Exactly solvable pieces for the spin-1/2 Heisenberg model on a four-coordinated tetragonal net, J = (1, 1, −1)

Spins 1/2 sit on an infinite four-coordinated tetragonal net. Its 3D cell has eight sites (A1 to A8), and A8(0,1,1) is A8 shifted by (0,1,1) cells. Each cell's 16 bonds form three symmetry classes:
class 1, J₁ = 1: A1–A2, A1–A3, A2–A5, A3–A5, A4–A6, A4–A8, A6–A7, A7–A8 (making squares)
class 2, J₂ = 1: A1–A4, A2–A8(0,1,1), A3–A6(1,1,1), A5–A7(0,1,0) (making dimers)
class 3, J₃ = −1: A1–A5(0,−1,0), A2–A3(−1,0,0), A4–A7(0,1,0), A6–A8(−1,0,0) (making dimers)
H = Σ J Sᵢ·Sⱼ counts each bond once, with ħ = 1. Bound the ground-state energy per site, e.

Decimal bounds are rounded outwards (lower ones down, upper ones up). Gaps and percentages come from the printed numbers.

Let cₖ be the mean of ⟨S·S⟩ over class k. The classes have 1, 1/2 and 1/2 bonds per site, so e = c₁ + (1/2)c₂ − (1/2)c₃. An operator inequality on a small piece, averaged over its symmetry copies, constrains c₁, c₂ and c₃ in any state. Minimizing e under such constraints gives a lower bound. A piece's sites are numbered as listed, and a sum of spins shares its letter with its quantum number.

Single bonds allow −3/4 ≤ c₁, c₂, c₃ ≤ 1/4, so e ≥ −5/4, with the optimum c = (−3/4, −3/4, 1/4).

Stars.
(a) On the three-arm star {A1, A2, A3, A4}, K = S₂+S₃+S₄ and T = S₁+K give S₁·K = (1/2)T(T+1) − (1/2)K(K+1) − 3/8, with minimum −5/4 at (K, T) = (3/2, 1) (next −3/4 at (1/2, 0), then 1/4 at (1/2, 1)). Its bonds 1–2, 1–3 (class 1) and 1–4 (class 2) give 2c₁ + c₂ ≥ −5/4, which the last optimum's −9/4 violates.
By c₃ ≤ 1/4 and (a), e = (1/2)(−c₃) + (1/2)(2c₁ + c₂) ≥ −1/8 − 5/8 = −3/4, now at c = (−1/4, −3/4, 1/4).

Complete multipartite pieces.
(b) On the square {A1, A5, A2, A3} (opposite corners first), K = S₁+S₂, L = S₃+S₄ and T = K+L give K·L = (1/2)T(T+1) − (1/2)L(L+1) − (1/2)K(K+1), with minimum −2 at (K, L, T) = (1, 1, 0) (next −1 at (1, 1, 1)). Its four bonds of class 1 give 4c₁ ≥ −2, which the last optimum's −1 satisfies.
They gain nothing, as c = (−1/4, −3/4, 1/4) still satisfies the one inequality kept for these pieces.

Trial states give upper bounds.
Put A2, A3, A4 and A7 down and A1, A5, A6 and A8 up in every cell. Then 8 of 8, 4 of 4 and 0 of 4 bonds are antiparallel, so c = (−1/4, −1/4, 1/4) and e ≤ −1/2 = −0.5.
On each antiparallel bond, with i up and j down, now apply exp(−2iθ SˣᵢSʸⱼ), and write s = sin θ, u = cos θ. These gates commute, and a partner of spin S shortens a site's mean spin by u^(2S). Summing 2S over a site's partners gives m = 3. With g = uᵐ⁻¹, a gated bond's ⟨S·S⟩ is multiplied by gᵢgⱼ + s(gᵢ + gⱼ), and any other's by u^(2S) for each partner that its ends don't share:
  c₁ = −(1/4)u⁴ − (1/2)su²
  c₂ = −(1/4)u⁴ − (1/2)su²
  c₃ = (1/4)u⁶
At s = 0.28, c ≈ (−0.34136, −0.34136, 0.19569) and e ≤ −0.6098.
Or isolate the squares {A1, A5, A2, A3} and {A4, A7, A6, A8}, repeated in every cell. Rotation-averaged ground states make all other bonds vanish. On {A1, A5, A2, A3}, the levels are those of (b). So e ≤ (−2 × 2)/8 = −1/2 = −0.5.

Each row keeps the pieces above it, except in the last column. Gaps run from the exact fractions above to the −0.6098 of the gated state, relative to its magnitude.
pieces added | inequalities kept for these pieces (the strongest for each left side) | e ≥ | gap | e ≥ from these and single bonds
single bonds | 6 | −1.2500 | 105% | −1.2500
stars | 8 | −0.7500 | 23% | −0.7500
complete multipartite pieces | 1 | −0.7500 | 23% | −1.0000
The last column also rests on:
  for complete multipartite pieces, e = (1/2)c₂ + (1/2)(−c₃) + (1/4)(4c₁) ≥ −3/8 − 1/8 − 1/2 = −1
Of the inequalities kept in all rows together, seven aren't printed above, as no bound in the table needs them.

So −0.7500 ≤ e ≤ −0.6098. The gated state leaves slack 0.0543 in c₃ ≤ 1/4 and 0.2259 in (a). Multiplied by 1/2 and 1/2, that is 19% and 81% of the gap of 0.1402. With e ≤ −0.6098, the inequalities above force −0.500 ≤ c₁ ≤ −0.109; c₂ ≤ 0.031; c₃ ≥ −0.031.